Ising model on the square bilayer, with J₁, J₁′, J₂, J₂′ and J₃

The infinite square bilayer consists of the integer points (x, y, z) with z = 0 or 1, with metric R² = x² + y² + z². Each site has a spin σ = ±1, and H = Σ J σᵢσⱼ, counting each pair once, with couplings labelled by symmetry class.

class | R² | example | pairs per site
1 | 1 | (0,0,0) to (1,0,0), Δz = 0 | 2
1′ | 1 | (0,0,0) to (0,0,1), Δz = ±1 | 1/2
2 | 2 | (0,0,0) to (1,0,1), Δz = ±1 | 2
2′ | 2 | (0,0,0) to (1,1,0), Δz = 0 | 2
3 | 3 | (0,0,0) to (1,1,1) | 2

Bound the ground-state energy per site, E₀, for (J₁, J₁′, J₂, J₂′, J₃) = (−4, −2, 3, 2, −2), (4, 1, 1, 3, 2), (−3, −2, 1, 1, 2), (4, 1, 1, 1, 1) and (3, 3, 3, −1, 1).

With spatial averages C = ⟨σᵢσⱼ⟩, the energy per site is E = 2J₁C₁ + (1/2)J₁′C₁′ + 2J₂C₂ + 2J₂′C₂′ + 2J₃C₃. An inequality that holds in every state of a small cluster can be averaged over all the cluster's symmetry images. That makes it a linear constraint on these moments in any configuration, periodic or not. Below, a, b, c, … are the values on a cluster's sites, in order, and brackets give the classes of their pairs. Each step adds a constraint that the last optimum violates, and minimizes E again. The steps were picked from a wider search, with the final certificate known.

For (−4, −2, 3, 2, −2), E = −8C₁ − C₁′ + 6C₂ + 4C₂′ − 4C₃. Term by term, E ≥ −23 at the moments (C₁, C₁′, C₂, C₂′, C₃) = (1, 1, −1, −1, 1).
On the right triangle a (0,0,0), b (1,0,0), c (0,1,0) [ab, ac in class 1; bc in 2′], ⟨(b+c−a)²⟩ = 3 − 4C₁ + 2C₂′ ≥ 1, as the sum is odd, so L₁ = 1 − 2C₁ + C₂′ ≥ 0. It was −2 at the last optimum; now linear programming gives E ≥ −15 at (1, 1, −1, 1, 1).
On the right triangle a (0,0,0), b (0,1,0), c (1,0,1) [ab in 1; ac in 2; bc in 3], (a−b+c)² ≥ 1 gives L₂ = 1 − C₁ + C₂ − C₃ ≥ 0. It was −2; now E ≥ −11 at (0, 1, −1, −1, 0).
On (1,0,0), (0,1,0), (0,0,1) [ac, bc in 2; ab in 2′], (a+b+c)² ≥ 1 gives L₃ = 1 + 2C₂ + C₂′ ≥ 0. It was −2; now E ≥ −9 at (0, 1, 0, −1, 1).
On (0,0,0), (1,1,0), (0,0,1) [ac in 1′; ab in 2′; bc in 3], (a+b−c)² ≥ 1 gives L₄ = 1 − C₁′ + C₂′ − C₃ ≥ 0. It was −2; now E ≥ −8 at (1/2, 1, −1/2, 0, 0).
On (0,0,0), (1,0,0), (0,0,1) [ab in 1; ac in 1′; bc in 2], (b+c−a)² ≥ 1 gives L₅ = 1 − C₁ − C₁′ + C₂ ≥ 0. It was −1; now E ≥ −23/3 at (1/3, 1/3, −1/3, −1/3, 1/3).
On a (0,0,0), b (1,0,0), c (0,1,0), d (1,0,1), e (0,1,1) [ab, ac in 1; bd, ce in 1′; ad, ae in 2; bc, de in 2′; be, cd in 3], ⟨(a−b−c+d+e)²⟩ = 5 − 4C₁ − 4C₁′ + 4C₂ + 4C₂′ − 4C₃ ≥ 1, so L₆ = 1 − C₁ − C₁′ + C₂ + C₂′ − C₃ ≥ 0. It was −2/3; now E ≥ −7 at (1/2, 0, −1/2, 0, 0).
The certificate is E + 7 = 2L₁ + 3L₂ + L₃ + L₆, in which no term is negative. From above, a search of periodic cells suggests σ = −1 only where y + z ≡ 0 mod 2 (4-site cell). Per cell 4 of 8, 2 of 2, 4 of 8, 8 of 8 and 0 of 8 pairs are antiparallel, and the moments are (0, −1, 0, −1, 1), so E₀ = −7.
Relative to the ordering energy (a uniformly random configuration’s energy minus this one’s), 7, the gap went 229%, 114%, 57%, 29%, 14%, 9.5%, 0, and dropping one constraint reopens it to 57% (L₁), 86% (L₂), 29% (L₃) or 9.5% (L₆). The simpler choice of σ = −1 only where z ≡ 1 mod 2 (2-site cell) has moments (1, −1, −1, 1, −1), so the certificate's nonzero term is L₆ = 2, and it lies 2 above the lower bound.

For (4, 1, 1, 3, 2), E = 8C₁ + (1/2)C₁′ + 2C₂ + 6C₂′ + 4C₃. With L₁ to L₆, E ≥ −37/2 at (−1, −1, 0, −1, −1).
On the sites of L₁, (a+b+c)² ≥ 1 gives L₇ = 1 + 2C₁ + C₂′ ≥ 0. It was −2; now E ≥ −21/2 at (0, −1, 0, −1, −1).
On the sites of L₄, (a+b+c)² ≥ 1 gives L₈ = 1 + C₁′ + C₂′ + C₃ ≥ 0. It was −2; now E ≥ −19/2 at (0, 1, 0, −1, −1).
The certificate is E + 19/2 = L₃ + 4L₇ + (1/2)L₈ + (1/2)(1 + C₂′) + (7/2)(1 + C₃). Take σ = −1 only where y ≡ 0 mod 2 (4-site cell). Per cell 4 of 8, 0 of 2, 4 of 8, 8 of 8 and 8 of 8 pairs are antiparallel, which matches the optimum, so E₀ = −19/2.
Relative to the ordering energy, 19/2, the gap went 95%, 11%, 0, and dropping one constraint reopens it to 11% (L₃), 84% (L₇) or 11% (L₈). For general couplings the multipliers are J₂ on L₃, J₁ on L₇, J₁′/2 on L₈, (4J₂′ − 2J₁ − J₁′ − 2J₂)/2 on (1 + C₂′) and (4J₃ − J₁′)/2 on (1 + C₃). Varying J₂ alone, the proof holds for 0 ≤ J₂ ≤ 3/2.

For (−3, −2, 1, 1, 2), E = −6C₁ − C₁′ + 2C₂ + 2C₂′ + 4C₃. With L₁ to L₈, E ≥ −9 at (1, −1, −1, 1, −1).
The certificate is E + 9 = 2L₁ + L₅ + (1 − C₁) + (1 + C₂) + 4(1 + C₃). Take σ = −1 only where z ≡ 1 mod 2 (2-site cell). Per cell 0 of 4, 1 of 1, 4 of 4, 0 of 4 and 4 of 4 pairs are antiparallel, which matches the optimum, so E₀ = −9.
Relative to the ordering energy, 9, dropping one constraint reopens the gap to 22% (L₁) or 22% (L₅). As C₁′ = −1 − L₅ + (1 − C₁) + (1 + C₂), and C₁′ ≥ −1 always, any configuration within ε of E₀ has −1 ≤ C₁′ ≤ −1 + ε.

For (4, 1, 1, 1, 1), E = 8C₁ + (1/2)C₁′ + 2C₂ + 2C₂′ + 2C₃. With L₁ to L₈, E ≥ −21/2 at (−1, −1, −1, 1, −1).
On the sites of L₂, (a+b+c)² ≥ 1 gives L₉ = 1 + C₁ + C₂ + C₃ ≥ 0. It was −2; now E ≥ −13/2 at (−1, −1, −1, 1, 1).
The certificate is E + 13/2 = 2L₇ + 2L₉ + 2(1 + C₁) + (1/2)(1 + C₁′). Take σ = −1 only where x + y + z ≡ 0 mod 2 (4-site cell). Per cell 8 of 8, 2 of 2, 0 of 8, 0 of 8 and 8 of 8 pairs are antiparallel, and the moments are (−1, −1, 1, 1, −1), so E₀ = −13/2.
Relative to the ordering energy, 13/2, the gap went 62%, 0, and dropping one constraint reopens it to 54% (L₇) or 62% (L₉). The simpler choice of σ = −1 only where z ≡ 1 mod 2 (2-site cell) has moments (1, −1, −1, 1, −1), so the certificate's nonzero terms are L₇ = 4 and 1 + C₁ = 2, and it lies 2·4 + 2·2 = 12 above the lower bound.

For (3, 3, 3, −1, 1), E = 6C₁ + (3/2)C₁′ + 6C₂ − 2C₂′ + 2C₃. With L₁ to L₉, E ≥ −27/2 at (−1, −1, −1, 1, 1).
On the sites of L₅, (a+b+c)² ≥ 1 gives L₁₀ = 1 + C₁ + C₁′ + C₂ ≥ 0. It was −2; now E ≥ −21/2 at (−1, 1, −1, 1, 1).
The certificate is E + 21/2 = 2L₉ + (3/2)L₁₀ + (5/2)(1 + C₁) + (5/2)(1 + C₂) + 2(1 − C₂′). Take σ = −1 only where x + y ≡ 0 mod 2 (4-site cell). Per cell 8 of 8, 0 of 2, 8 of 8, 0 of 8 and 0 of 8 pairs are antiparallel, which matches the optimum, so E₀ = −21/2.
Relative to the ordering energy, 21/2, the gap went 29%, 0, and dropping one constraint reopens it to 38% (L₉) or 29% (L₁₀). For general couplings the multipliers are 2J₃ on L₉, J₁′/2 on L₁₀, (4J₁ − J₁′ − 4J₃)/2 on (1 + C₁), (4J₂ − J₁′ − 4J₃)/2 on (1 + C₂) and −2J₂′ on (1 − C₂′). Varying J₂′ alone, the proof holds for J₂′ ≤ 0.

The searches whose results were kept took 0.6 s.